Choosing N-representability conditions beyond P, Q and G: 8 electrons in 6 orbitals of the molecule CC1OC1=N with its O–C4–N–H10 dihedral at 80°

The molecule C₃H₅NO (SMILES CC1OC1=N, with its heavy atoms numbered from the left), turned about its C4–N bond so that the dihedral O–C4–N–H10 is 80° (from 0°). Bond lengths in Å: O–C4 1.34; C4–N 1.23. We keep 8 electrons in 6 localized RHF/6-31G* orbitals, and freeze the other 30. Filled in the mean field: 1 = σ(O–C4), 2 = p(O), 3 = sp(N), 4 = sp(C4) − sp(N). Empty: 5 = π*(C4–N), 6 = σ*(O–C4).

H = Σ h_pq E_pq + ½ Σ (pq|rs)(E_pq E_rs − δ_qr E_ps), where E_pq = a_p†a_q + b_p†b_q, and a and b annihilate up and down electrons. Our bounds are for this finite model, defined by these rounded integrals, with h_pq = h_qp, (pq|rs) = (qp|rs) = (rs|pq) and all others zero. Repulsion integrals under 10 were replaced by their mean field. All energies are in millihartree.
h11 = −4313, h22 = −3421, h33 = −3127, h44 = −3178, h55 = −2952, h66 = −3002, h12 = −4, h13 = 33, h14 = 11, h16 = −131, h23 = −12, h24 = 48, h25 = 29, h34 = 67, h35 = −24, h36 = −55, h45 = 23, h46 = −3, h56 = −21
(11|11) = 860, (11|22) = 647, (11|33) = 276, (11|44) = 292, (11|55) = 456, (11|66) = 700, (22|22) = 700, (22|33) = 226, (22|44) = 237, (22|55) = 371, (22|66) = 542, (33|33) = 651, (33|44) = 530, (33|55) = 425, (33|66) = 339, (44|44) = 596, (44|55) = 455, (44|66) = 350, (55|55) = 536, (55|66) = 494, (66|66) = 657
(12|12) = 65, (15|15) = 16, (16|16) = 168, (25|25) = 55, (26|26) = 25, (34|34) = 37, (35|35) = 19, (36|36) = 37, (45|45) = 93, (46|46) = 13, (56|56) = 33
(11|13) = 21, (11|16) = 86, (11|25) = −47, (11|35) = 21, (11|36) = 76, (11|45) = −75, (11|46) = 10, (22|13) = 26, (22|16) = 135, (22|25) = −108, (22|35) = 15, (22|36) = 57, (22|45) = −53, (33|13) = −10, (33|16) = −47, (33|25) = 44, (33|34) = −14, (33|35) = −22, (33|36) = −81, (33|45) = 83, (44|13) = −11, (44|16) = −55, (44|25) = 50, (44|35) = −21, (44|36) = −50, (44|45) = 86, (44|46) = −16, (55|13) = −13, (55|16) = −68, (55|24) = −12, (55|25) = 46, (55|35) = 10, (55|45) = −35, (66|24) = −10, (66|25) = −12, (66|35) = 19, (66|36) = 57, (66|45) = −68, (66|46) = 11
(12|26) = 22, (12|56) = −28, (13|16) = 30, (13|25) = −13, (15|26) = −14, (15|56) = −17, (16|24) = 14, (16|25) = −74, (16|45) = 16, (24|45) = 16, (25|36) = −10, (34|35) = 17, (34|45) = −14, (35|36) = 12, (35|45) = −25, (36|45) = −40, (46|56) = −11

How cheaply can we bound the energy E of the lowest singlet to within 0.04? The variational 2-RDM (two-electron reduced density matrix) lower bound, or bootstrap, is a semidefinite program. Its unknowns are the one- and two-body moments (expectation values), and it minimizes ⟨H⟩ under conditions that the true state meets. The moments that it finds, the minimizer, need not be those of any state. They can be taken real, and averaged over spin rotations. We start with the sum rules ⟨N⟩ = 8, ⟨E_pq N⟩ = 8⟨E_pq⟩ and ⟨S²⟩ = 0, and with ⟨O†O⟩ ≥ 0 for every O that removes two electrons (the P condition), adds two (Q) or moves one (G). At each step we try further conditions, going on to larger ones, up to a limit, if none gains much. We shortlist them by their results, and from that list keep the cheapest that meets the target, or else the cheapest that gains at least three quarters as much as the best.

For orbital 1, say, α1 = a1†a1, β1 = b1†b1, α1′ = 1 − α1, n1 = E11, m1 = 2 − n1, S1 is its spin, and z1, s1 and d1 project on zero, single and double occupation. A configuration lists the number of electrons in each orbital. The upper bound comes from a trial state, here the lowest singlet eigenvector, at −16680.976. Its main configurations, with their weights rounded down, are 222200 97.4%, 222020 0.69%, 112211 0.46%, 022202 0.40%, 221111 0.26%, 212210 0.15%. Numbers are computed in floating point unless they are called proved. Proved bounds are rounded outwards. Unproved energies and gains can be off by 1 in their last digit, as we round them so that they add up. Working uses the printed numbers, an expectation value given without working uses the unrounded moments, and a 0 may be a small number rounded.

Step 1. P, Q and G give −16682.017, which leaves a gap of 1.041. We show a few of the moments, rounded, in units of 10⁻⁵. We mostly pick ones that differ a lot from the trial state's, or that a test below depends on.
moment | meaning | trial state | minimizer
z1 | σ(O–C4) empty | 420 | 458
m1m3 | holes in σ(O–C4) times holes in sp(N) | 7 | 140
n5n6 | electrons in π*(C4–N) times electrons in σ*(O–C4) | 923 | 1314
S1·S2 | spin correlation of σ(O–C4) and p(O) | −104 | −122
E21² | a pair from σ(O–C4) to p(O) | 224 | 305
E61² | a pair from σ(O–C4) to σ*(O–C4) | −12662 | −13092
E63² | a pair from sp(N) to σ*(O–C4) | −3331 | −4422
Against the trial state, the minimizer changes the terms of H that move no electrons by +1.92. Among the others, it saves most on moving a pair from σ(O–C4) to σ*(O–C4) (−0.72), then a pair from sp(N) to σ*(O–C4) (−0.40), then a pair from orbital 4 to π*(C4–N) (−0.33).
With K = n5 + n6 electrons excited, ⟨K(K − 1)⟩/⟨K⟩ would be 1 for double excitations alone. It is 0.98 in the trial state and 1.13 in the minimizer, whose excitations come in larger bunches.

Erdahl's T1 condition is ⟨O†O + OO†⟩ ≥ 0 for any sum O of products of three annihilators. The three-body terms cancel. T2 is like T1, but for products of a creator followed by two annihilators. The negative eigenvalues of the whole T1 matrix, over spin orbitals, add up to −513 in those units, with most weight on products of the orbitals 166 (18%), 366 (14%), 255 (9%) and 266 (9%). Those of T2 add up to −7577, led by 5†16 (4%), 1†36 (3%), 1†16 (3%) and 2†35 (3%).

To find the numbered tests, we scan thousands of simple inequalities at the minimizer, and pick a few that it breaks, favouring short ones with a large estimated gain. For contrast, we sometimes add one that it meets.

(1) This tests the amplitude for moving two electrons from σ(O–C4) and π*(C4–N) to p(O) and σ*(O–C4) with the T2 operators u = b1†a1a6, v = b1†a2a5 and w = b2†a1a5, writing (u,v) for ⟨u†v + vu†⟩.
(u,u) = ⟨α1β1′α6 + α1′β1α6′⟩ = ⟨α1′ − α1′β1′ − α1′α6 + β1′α6⟩ = 687 − 458 − 685 + 463 = 7
(v,v) = ⟨β1′α2α5 + β1α2′α5′⟩ = ⟨α2′ − β1′α2′ + β1′α5 − α2′α5⟩ = 569 − 171 + 215 − 560 = 53
(w,w) = ⟨α1β2′α5 + α1′β2α5′⟩ = ⟨α1′ − α1′β2′ − α1′α5 + β2′α5⟩ = 687 − 171 − 161 + 212 = 567
(u,v) = ⟨a1†a6†a5a2⟩ = 4
(u,w) = ⟨−a6†b2†b1a5⟩ = −102
(v,w) = ⟨−a2†b2†b1a1⟩ = −153
For O = 3u + 2v + w, (O,O) = 9(7) + 4(53) + 567 + 12(4) + 6(−102) + 4(−153) = −334, which is impossible. The trial state gives 87.

(2) W = 2 S1·S6 + S1·S2 vanishes unless σ(O–C4) has an unpaired electron. If only orbital 6 has one too, W ≥ −3/2, and if only 2 has, W ≥ −¾. If both have, W is ¾ in the quartet and −¾ ± ½√3 in the doublets. So, rounding down, W ≥ −(13/8) s1.
⟨(13/8) s1 + 2 S1·S6 + S1·S2⟩ = (13/8)(458) + 2(−333) + (−122) ≈ −44, which is impossible. The trial state gives 16.4. Mixing in 44/60.4 ≈ 73% of the trial state would repair it, so alone it can close at most that much of the gap.

Braces limit O to some orbitals. Three sets in braces give the orbitals for each of O's three factors. Doublet or quartet limits O to that spin. We can ask that a few orbitals have a positive reduced density matrix, with only the electron numbers and spins that the other orbitals can complete. Its higher moments are new unknowns, shared with any other condition on those orbitals. The stability condition is ⟨[O†, [H, O]]⟩ ≥ 0 for every combination O of the E_pq, which keeps N and S and so can't lower the energy.
A condition's cost is its number of Lagrange multipliers: one for an equation or inequality, and r(r + 1)/2 for each spin block with r rows, which makes 2034 for P, Q and G. Its least eigenvalue is that of its matrix at the current minimizer, in the moments' units, with a row for each distinct product of operators. Its gain is the rise in the bound when we add it and solve again. A density matrix has a row for each allowed state. Higher moments are chosen to make the least eigenvalue as large as possible, even where kept conditions share them.
To search for good orbitals for a type of condition, we estimate the gains of many choices, solve with up to three of the most promising, and list the best. Other candidates may just take the orbitals of a numbered test. In all we solve with 20 conditions, and list 10.
condition | cost | least eigenvalue | gain
(2) alone | 1 | – | 0.015
T1 on {1,3,6} | 37 | −2.2 | 0.000
(2) for every choice of orbitals | 120 | – | 0.015
T2 on {1,2}†{1,2}{5,6} | 172 | −25 | 0.069
doublet T2 on {1,2,4}†{1,2}{5,6} | 300 | −27 | 0.049
T1 on {1,2,5}{3,5,6}{3,5,6} | 328 | −40 | 0.021
density matrices of {1,2,5}, {1,2,6}, {1,3,6} and {2,5,6} | 364 | −3.7 | 0.285
stability condition | 666 | – | 0.000
quartet T2 on {1,2,3,6}†{1,3,5,6}{2,3,5,6} | 820 | −50 | 0.286
T1 on {1,2,3,5,6} | 875 | −50 | 0.050
Nothing comes from the stability condition, since P, Q and G are the same in any orbitals, so that no rotation of the minimizer can lower its energy. We keep the density matrices of {1,2,5}, {1,2,6}, {1,3,6} and {2,5,6}, and the gap falls to 0.756.

Step 2. The unit is now 10⁻⁴.
moment | meaning | trial state | minimizer
m1n5 | holes in σ(O–C4) times electrons in π*(C4–N) | 55 | 79
m1n6 | holes in σ(O–C4) times electrons in σ*(O–C4) | 216 | 228
n5n6 | electrons in π*(C4–N) times electrons in σ*(O–C4) | 92 | 120
E61² | a pair from σ(O–C4) to σ*(O–C4) | −1266 | −1306
E63² | a pair from sp(N) to σ*(O–C4) | −333 | −433

The negative eigenvalues of T1 add up to −38, led by 366 (19%), 166 (18%), 455 (9%) and 156 (8%). Those of T2 add up to −555, led by 5†16 (5%), 1†36 (4%), 4†16 (3%) and 4†36 (2%).

(3) This tests the amplitude for moving two electrons from sp(N) and π*(C4–N) to orbital 4 and σ*(O–C4) with the T2 operators u = b5†a1a6, v = b1†a1a2 and w = b4†a1a3.
(u,u) = ⟨α1β5′α6 + α1′β5α6′⟩ = ⟨α6 + α1′β5 − α1′α6 − β5α6⟩ = 93 + 22 − 68 − 33 = 14
(v,v) = ⟨α1β1′α2 + α1′β1α2′⟩ = ⟨β1′ − α1′β1′ + α1′α2′ − β1′α2′⟩ = 69 − 45 + 9 − 16 = 17
(w,w) = ⟨α1α3β4′ + α1′α3′β4⟩ = ⟨β4′ + α1′α3′ − α1′β4′ − α3′β4′⟩ = 98 + 4 − 4 − 11 = 87
(u,v) = ⟨−a6†b1†b5a2⟩ = −9
(u,w) = ⟨−a6†b4†b5a3⟩ = 32
(v,w) = ⟨−a2†b4†b1a3⟩ = 0
For O = 6u + 3v − 2w, (O,O) = 36(14) + 9(17) + 4(87) + 36(−9) − 24(32) − 12(0) = −87, which is impossible. The trial state gives 118.

T2′ extends T2 by letting each of its two squares add its own single annihilators, on any of the same orbitals, to O.
We solve with 21 conditions, and list 11.
condition | cost | least eigenvalue | gain
(3) with any coefficients | 6 | −1.6 | 0.009
T2 on {1,4,5}†{1}{2,3,6} | 216 | −1.9 | 0.010
T2′ on {1,2,4}†{1}{5,6} | 274 | −0.47 | 0.002
stability condition | 666 | – | 0.000
quartet T2 on {1,2,3,6}†{1,3,5,6}{2,3,5,6} | 820 | −3.0 | 0.102
T2 on {1,2,3}†{5,6}{1,2,3} | 837 | −0.84 | 0.009
T1 on {1,2,3,5,6} | 875 | −3.5 | 0.021
doublet T2 on {1,2,4}†{1,2,5}{1,5,6} | 903 | −1.3 | 0.011
T1 on {3,6}{1,3,5,6}{1,2,3,4,6} | 925 | −3.2 | 0.025
T2 on {1,2,4,5}†{1,6}{1,2,3,5} | 2236 | −4.3 | 0.086
all of T1 | 2695 | −6.1 | 0.225
We keep all of T1, and the gap falls to 0.531.

Step 3.
moment | meaning | trial state | minimizer
n5 | electrons in π*(C4–N) | 308 | 322
m1n5 | holes in σ(O–C4) times electrons in π*(C4–N) | 55 | 72
n5n6 | electrons in π*(C4–N) times electrons in σ*(O–C4) | 92 | 110
E61² | a pair from σ(O–C4) to σ*(O–C4) | −1266 | −1291
E63² | a pair from sp(N) to σ*(O–C4) | −333 | −422

The whole T1 matrix has hardly any negative part. The negative eigenvalues of T2 add up to −279, led by 5†16 (5%), 1†36 (4%), 6†56 (3%) and 2†35 (3%).

We solve with 15 conditions, and list 7.
condition | cost | least eigenvalue | gain
stability condition | 666 | – | 0.000
quartet T2 on {1,2,3,6}†{1,3,5,6}{2,3,5,6} | 820 | −1.0 | 0.019
T1 on {1,2,3,4,5} | 875 | 1.7 | 0.000
T2′ on {1,2,3,4,5,6}†{5,6}{2,5,6} | 2001 | −1.7 | 0.078
T2 on {1,2,4,5}†{1,3,6}{1,3,4,6} | 2130 | −1.5 | 0.016
T2′ on {3,4,5,6} | 2928 | −1.8 | 0.014
T2′ on {1,2,3,4}†{5,6}{1,2,3,4,5,6} | 4944 | −2.8 | 0.215
We keep T2′ on {1,2,3,4}†{5,6}{1,2,3,4,5,6}, and the gap falls to 0.316.

Step 4. The unit is now 10⁻⁵.
moment | meaning | trial state | minimizer
n5 | electrons in π*(C4–N) | 3077 | 3176
m1m3 | holes in σ(O–C4) times holes in sp(N) | 7 | 66
m1n5 | holes in σ(O–C4) times electrons in π*(C4–N) | 550 | 663
E61² | a pair from σ(O–C4) to σ*(O–C4) | −12662 | −12779
E63² | a pair from sp(N) to σ*(O–C4) | −3331 | −3851
Against the trial state, the minimizer changes the terms of H that move no electrons by +0.85. Among the others, it saves most on moving a pair from σ(O–C4) to σ*(O–C4) (−0.20), then a pair from sp(N) to σ*(O–C4) (−0.19), then two electrons from σ(O–C4) and p(O) to π*(C4–N) and σ*(O–C4) (−0.15).

The whole T1 matrix has hardly any negative part. The negative eigenvalues of T2 add up to −1559, led by 5†16 (8%), 1†35 (4%), 1†36 (4%) and 6†56 (4%).

(4) X = α1′ + α2′ + α3′ − α6 takes integer values, so X(X − 1) ≥ 0.
⟨½X(X − 1)⟩ = ⟨α6 + α1′α2′ + α1′α3′ − α1′α6 + α2′α3′ − α2′α6 − α3′α6⟩ = 0.5, so it holds. The trial state gives 2.68.

We solve with 8 conditions, and list 5.
condition | cost | least eigenvalue | gain
T1 on {1,2,3,4,5} | 875 | 19 | 0.000
T2′ on {1,2,3,4,5,6}†{5,6}{2,5,6} | 2001 | −1.6 | 0.003
quartet T2 on {1,2,3,4,5}†{1,3,4,5,6}{2,3,4,5,6} | 2850 | −21 | 0.077
doublet T2 on {1,2,3,5,6}†{1,5,6}{1,2,3,5,6} | 5565 | −19 | 0.019
T2′ on {1,2,3,5,6} | 10455 | −29 | 0.108
The last addition has cut the gain of T2′ on {1,2,3,4,5,6}†{5,6}{2,5,6} from 0.078 to 0.003. We keep T2′ on {1,2,3,5,6}, and the gap falls to 0.208.

Step 5.
moment | meaning | trial state | minimizer
d5 | π*(C4–N) doubly occupied | 989 | 1023
n5 | electrons in π*(C4–N) | 3077 | 3144
m1m4 | holes in σ(O–C4) times holes in orbital 4 | 35 | 67
E61² | a pair from σ(O–C4) to σ*(O–C4) | −12662 | −12738
E63² | a pair from sp(N) to σ*(O–C4) | −3331 | −3585

The negative eigenvalues of T2 add up to −637, led by 2†35 (5%), 5†16 (5%), 2†45 (4%) and 4†16 (4%).

We solve with 6 conditions, and list 5.
condition | cost | least eigenvalue | gain
density matrix of {2,3,4,5} | 507 | −0.21 | 0.015
stability condition | 666 | – | 0.000
quartet T2 on {1,2,3,4,5}†{1,3,4,5,6}{2,3,4,5,6} | 2850 | −9.8 | 0.032
doublet T2 on {1,2,3,4,5,6}†{1,2,5,6}{3,4,5,6} | 14196 | −11 | 0.040
all of T2 | 27531 | −20 | 0.186
We keep all of T2, and the gap falls to 0.022.

These five additions cost 45989, and meet the target. Leaving out each addition in turn would lose 0.000, 0.000, 0.000, 0.000 and 0.186. So T2′ on {1,2,3,5,6}, the costliest that the target can spare, could now be dropped, which would save 10455 and leave a gap of 0.022. For comparison, P, Q and G would leave 0.714 with all of T1 at a cost of 2695, or 0.022 with all of T2′ at a cost of 30201.

For the conditions that we kept, the Lagrange multipliers write H as a constant plus terms with nonnegative expectation values (a sum-of-squares certificate, too long to print). Rounding them and the trial state, checking in exact arithmetic and rounding the result outwards proves −16680.998 ≤ E ≤ −16680.975.
Evaluating the certificate in the trial state shows where the remaining gap is, rounded so as to add up: 0.001 in Q and 0.021 in all of T2. The other conditions have under 0.001 each.